Certifying the spin gap of a nine-site piece of the triangular lattice in the Hubbard model

The sites, with one orbital each, lie on a triangular grid:

 1   2   3   4
   5       6   7
 8   9

The 12 nearest-neighbour bonds are 1–2–3–4, 6–7, 8–9, 1–5, 2–5, 3–6, 4–6, 4–7, 5–8 and 5–9. The Hamiltonian is H = −Σ tᵢⱼhᵢⱼ + U Σ nᵢ↑nᵢ↓, where hᵢⱼ = Σσ (c†ᵢσ cⱼσ + h.c.) hops along a bond. The hopping tᵢⱼ is 1.5 on 2–3, and 1 on the other bonds, with U = 1.

For six electrons in this finite lattice model, E(S) is the lowest energy with total spin S. Which spin lies lowest, and by how much?

Bounds are rounded outwards (lower ones down, upper ones up). Gaps and percentages come from the rounded numbers.

The one-electron levels are −2.9793, −2.3890, −1.2372, −0.1514, 1 (three times), 1.4876 and 2.2693, so six free electrons close a shell below a gap of 1.0858. Site by site, the frontier orbitals are (0.30, 0.48, 0.27, −0.19, −0.11, −0.19, −0.31, −0.46, −0.46) at −1.2372 and (0.58, −0.10, −0.52, 0.04, 0.19, 0.04, 0.49, −0.22, −0.22) at −0.1514.

S | multiplets | free electrons | E(S) ≤ (numerical eigenvector)
0 | 2,520 | −13.21 | −12.270
1 | 3,402 | −12.13 | −11.331
2 | 1,050 | −8.74 | −8.292
3 | 84 | −4.76 | −4.756

The trial states suggest Δ = E(1) − E(0) ≈ 0.939, but a positive lower bound on Δ needs a lower bound on E(1) above −12.270. We minimize ⟨H⟩ over moments for which ⟨A†B⟩ is a positive semidefinite matrix, and verify the dual solution in interval arithmetic. The sector enters as ⟨A†Z⟩ = 0 for Z = Σnᵢ − 6 and the total Sᶻ − S and S⁺, which annihilate a multiplet's top state. Moments are averaged over the four permutations of the sites that preserve H. Rung 0 draws A and B from 1, cᵢσ, nᵢ, nᵢ↑nᵢ↓, cᵢ↑cᵢ↓ and the spins Sᵢ, and each later rung adds a family, all together with adjoints, spin-rotated images and i ↔ j.

rung | added | moments | seconds | E(0) ≥ | E(1) ≥ | Δ ≥ | Δ ≤
0 | – | 173 and 314 | 0.2 | −13.212 | −12.126 | 0.144 | 1.881
1 | nᵢ↓cᵢ↑ on the 9 sites | 240 and 448 | 0.2 | −12.328 | −11.390 | 0.880 | 0.997
2 | Sᶻᵢcⱼ↑ + S⁻ᵢcⱼ↓ on the 12 bonds | 521 and 1049 | 1.1 | −12.288 | −11.351 | 0.919 | 0.957
3 | Sᶻᵢcₖ↑ + S⁻ᵢcₖ↓ on the 9 pairs i, k two bonds apart | 850 and 1809 | 3.8 | −12.279 | −11.346 | 0.924 | 0.948
4 | c†ᵢσ cⱼσ′ and cᵢσ cⱼσ′ on the 12 bonds | 1113 and 2485 | 9.5 | −12.276 | −11.340 | 0.930 | 0.945
5 | c†ⱼ↓cᵢ↑cᵢ↓ on the 12 bonds | 1598 and 3513 | 18 | −12.274 | −11.335 | 0.935 | 0.943

Rung 0 is the first to prove Δ > 0, and the last bracket is 0.85% as wide as the expected gap. For the other spins, rung 0 without the condition on S⁺ gives E(S) ≥ −8.737 for all S ≥ 2. So the ground state is a singlet, and these bounds put every other spin at least 0.935 higher. The differences of each rung's two lower bounds, 0.938, 0.937, 0.933, 0.936 and 0.939 from rung 1 on, are only estimates. At rung 3, a rotation-invariant mixture with only ⟨S²⟩ ≥ 2 has 850 moments and gives E(1) ≥ −12.192, a loss of 0.846. Keeping Sᶻ = 1 but dropping the condition on S⁺ gives −11.346, with no loss at these digits.

Some uncertified moments at rung 5, beside the symmetry-averaged trial states', are:

moment | S = 0, optimum | S = 0, trial | S = 1, optimum | S = 1, trial
⟨Sᶻ₁⟩ | 0.000 | 0.000 | 0.230 | 0.231
⟨Sᶻ₂⟩ | 0.000 | 0.000 | 0.125 | 0.126
⟨Sᶻ₃⟩ | 0.000 | 0.000 | 0.181 | 0.181
⟨Sᶻ₄⟩ | 0.000 | 0.000 | 0.009 | 0.009
⟨Sᶻ₅⟩ | 0.000 | 0.000 | 0.008 | 0.008
⟨Sᶻ₇⟩ | 0.000 | 0.000 | 0.180 | 0.180
⟨Sᶻ₈⟩ | 0.000 | 0.000 | 0.128 | 0.128
⟨h₁₂⟩ | 1.269 | 1.271 | 0.824 | 0.824
⟨h₁₅⟩ | 0.793 | 0.792 | 1.028 | 1.028
⟨h₂₃⟩ | 1.168 | 1.168 | 1.016 | 1.014
⟨h₂₅⟩ | 0.759 | 0.759 | 0.833 | 0.833
⟨h₃₄⟩ | 0.772 | 0.771 | 0.836 | 0.836
⟨h₄₆⟩ | 1.233 | 1.234 | 1.188 | 1.189
⟨h₄₇⟩ | 1.082 | 1.083 | 0.996 | 0.997
⟨h₅₈⟩ | 1.093 | 1.093 | 0.930 | 0.931
electrons per orbital at −2.3890 | 1.991 | 1.992 | 1.990 | 1.991
electrons per orbital at −1.2372 | 1.981 | 1.984 | 1.001 | 1.000
electrons per orbital at −0.1514 | 0.010 | 0.007 | 0.996 | 0.998
electrons per orbital at 1.0000 | 0.006 | 0.006 | 0.004 | 0.004

For other values of U the first rungs give these lower bounds on Δ.

U | E(0) ≤ | E(1) ≤ | difference | rung 1 | rung 2 | rung 3 | rung 4
−8 | −28.099 | −23.275 | 4.824 | 3.262 | 3.838 | 3.965 | 4.226
−2 | −15.694 | −14.169 | 1.525 | 1.240 | 1.383 | 1.405 | 1.470
2 | −11.499 | −10.675 | 0.824 | 0.636 | 0.761 | 0.777 | 0.796
4 | −10.363 | −9.703 | 0.660 | 0.186 | 0.499 | 0.536 | 0.586
8 | −9.085 | −8.606 | 0.479 | −0.381 | 0.182 | 0.237 | 0.335
16 | −8.053 | −7.720 | 0.333 | −0.848 | −0.071 | −0.008 | 0.118